Contact forces on a line: energy bounds for AABBC with masses 1 : 1 : 1

Particles on a continuous line, at zero total momentum, have H = Σpᵢ²/2mᵢ − Σgᵢⱼ δ(xᵢ − xⱼ), with ħ = 1, masses m_A = 1, m_B = 1 and m_C = 1, and couplings g_AA = 1, g_AB = 4, g_AC = 1, g_BB = 1 and g_BC = 4. Like particles are bosons. Bound the bottom E of the spectrum of AABBC, and test its stability.

Bounds given as decimals are rounded outwards (lower ones down, upper ones up), and decimal values of ε down. Percentages come from the printed numbers.

Pairs. If the kinetic energy is shared out as Σaᵢⱼpᵢⱼ², with pᵢⱼ conjugate to xᵢ − xⱼ, each attractive pair contributes at least −g²/4a. With μ the reduced mass, the naive a = 1/(8μ) drops the pairs' overall motion, and Hall and Post's a = (mᵢ + mⱼ)/(2μΣm) does not. Their optimized version also mixes spectators' momenta into each pᵢⱼ (particles are numbered alphabetically). Percentages are gaps to the best upper bound, relative to its size.
The attractive pairs AA, AB, AC, BB and BC get a = (1/4, 1/4, 1/4, 1/4, 1/4) and E ≥ −1 + 4 × (−16) + 2 × (−1) − 1 + 2 × (−16) = −100 (142%), or a = (2/5, 2/5, 2/5, 2/5, 2/5) and E ≥ −5/8 + 4 × (−10) + 2 × (−5/8) − 5/8 + 2 × (−10) = −125/2 (52%). With p₁₂ = (p₁ − p₂)/2, p₁₃ = (p₁ − p₃)/2 − (11/124)(p₂ + p₅) + (1/124)p₄, p₁₅ = (p₁ − p₅)/2, p₃₄ = (p₃ − p₄)/2 and p₃₅ = (p₃ − p₅)/2 + (11/124)(p₁ + p₂) − (1/124)p₄, the shares can be a = (0.1530, 0.5557, 0.1530, 0.1392, 0.5557), rounded down, and E ≥ −49.89 (21%).

Orderings. Cut space into the orderings of the particles, and split each contact's g into shares y and y′ for the two orderings that meet there. In one ordering, give the particles numbers u that step up by y from left to right. Completing the squares |∂ᵢΨ + 2mᵢuᵢΨ|², with Σmu shifted to 0, absorbs those shares and leaves the energy ε = −2[Σmu² − (Σmu)²/Σm], so E ≥ min ε. One choice is y = g/2. Another is Barta's, 2mᵢuᵢ = −∂ᵢ ln ψ for ψ = exp(−Σκᵢⱼ|xᵢ − xⱼ|) with κ = μg, and then ε is ψ's local energy. Mirror images are counted together.
Here κ = 1/2 (AA), 2 (AB), 1/2 (AC), 1/2 (BB) and 2 (BC).
ordering | ε for y = g/2 | 2mu from ψ | its ε
AABBC | −163/5 | −5, −4, 3/2, 5/2, 5 | −149/4
AABCB | −298/5 | −5, −4, 3/2, 1, 13/2 | −173/4
AACBB | −97/5 | −5, −4, −3, 11/2, 13/2 | −245/4
ABABC | −80 | −5, −5/2, 0, 5/2, 5 | −125/4
ABACB | −247/5 | −5, −5/2, 0, 1, 13/2 | −149/4
ABBAC | −163/5 | −5, −5/2, −3/2, 4, 5 | −149/4
ABBCA | −163/5 | −5, −5/2, −3/2, 4, 5 | −149/4
ABCAB | −247/5 | −5, −5/2, 0, 1, 13/2 | −149/4
ABCBA | −80 | −5, −5/2, 0, 5/2, 5 | −125/4
ACABB | −97/5 | −5, −4, −3, 11/2, 13/2 | −245/4
ACBAB | −298/5 | −5, −4, 3/2, 1, 13/2 | −173/4
BAABC | −247/5 | −13/2, −1, 0, 5/2, 5 | −149/4
BAACB | −26 | −13/2, −1, 0, 1, 13/2 | −173/4
BABAC | −298/5 | −13/2, −1, −3/2, 4, 5 | −173/4
BACAB | −26 | −13/2, −1, 0, 1, 13/2 | −173/4
BBAAC | −97/5 | −13/2, −11/2, 3, 4, 5 | −245/4
Halving is limited by ABABC, where u = (0, 2, 4, 6, 8) and E ≥ −2[120 − 20²/5] = −80 (94%). Barta's choice is limited by AACBB, and gives E ≥ −245/4 (48%).

Best shares. Maximizing min ε, with y + y′ ≥ g at each contact, is a convex problem, whose solution is rounded here. The last column compares its multipliers with the orderings' probabilities in the best one-term trial state, each rounded so that they add up to 1.
ordering | y | ε | probability
AABBC | 0.5, 2.63, 0.5, 1.84 | −41.47 | 0.072 / 0.076
AABCB | 0.5, 2.28, 0.65, 2.16 | −41.47 | 0.067 / 0.064
AACBB | 0.5, 0.5, 3.35, 0.5 | −41.60 | 0.056 / 0.046
ABABC | 1.55, 1.37, 1.37, 1.55 | −41.62 | 0.077 / 0.087
ABACB | 1.32, 1.72, 0.5, 2.45 | −41.62 | 0.070 / 0.073
ABBAC | 1.84, 0.5, 2.63, 0.5 | −41.47 | 0.072 / 0.076
ABBCA | 1.84, 0.5, 2.63, 0.5 | −41.47 | 0.071 / 0.076
ABCAB | 1.32, 1.72, 0.5, 2.45 | −41.62 | 0.070 / 0.073
ABCBA | 1.55, 1.37, 1.37, 1.55 | −41.62 | 0.038 / 0.043
ACABB | 0.5, 0.5, 3.35, 0.5 | −41.60 | 0.056 / 0.046
ACBAB | 0.5, 2.28, 0.65, 2.16 | −41.47 | 0.067 / 0.064
BAABC | 2.45, 0.5, 1.72, 1.32 | −41.62 | 0.070 / 0.073
BAACB | 2.68, 0.5, 0.5, 2.68 | −41.45 | 0.061 / 0.062
BABAC | 2.16, 0.65, 2.28, 0.5 | −41.47 | 0.067 / 0.064
BACAB | 2.68, 0.5, 0.5, 2.68 | −41.45 | 0.030 / 0.031
BBAAC | 0.5, 3.35, 0.5, 0.5 | −41.60 | 0.056 / 0.046
So E ≥ −41.62, and with six decimals in y, E ≥ −41.54 (0.70%, 0.1 s).

Upper bounds. The state exp(−Σ c × gap between neighbours) is continuous if each rate c depends only on the two groups that the gap separates, and an ordering then has weight Π1/c, as does its mirror image.
Barta's ψ has c = 5 (A|ABBC), 13/2 (B|AABC), 5 (C|AABB), 9 (AA|BBC), 15/2 (AB|ABC), 9 (AC|ABB), 12 (BB|AAC) and 15/2 (BC|AAB), and the weighted mean of its ε gives E ≤ −40.80. Rates (5.3, 6.3, 5.3, 9, 7.9, 9, 11, 7.9) give −41.13, and a sum of six such terms gives −41.25 (7.7 s).

Result. The same method bounds the fragments, whose energies are the break-up thresholds. For the whole cluster, −41.54 ≤ E ≤ −41.25. The thresholds obey E(AABB) ≥ −23.73, E(ABBC) ≥ −23.73, E(AABC) ≥ −17.67 and E(AAB) + E(BC) ≥ −13.84, and the rest are no lower than the last, so AABBC is stable by at least 17.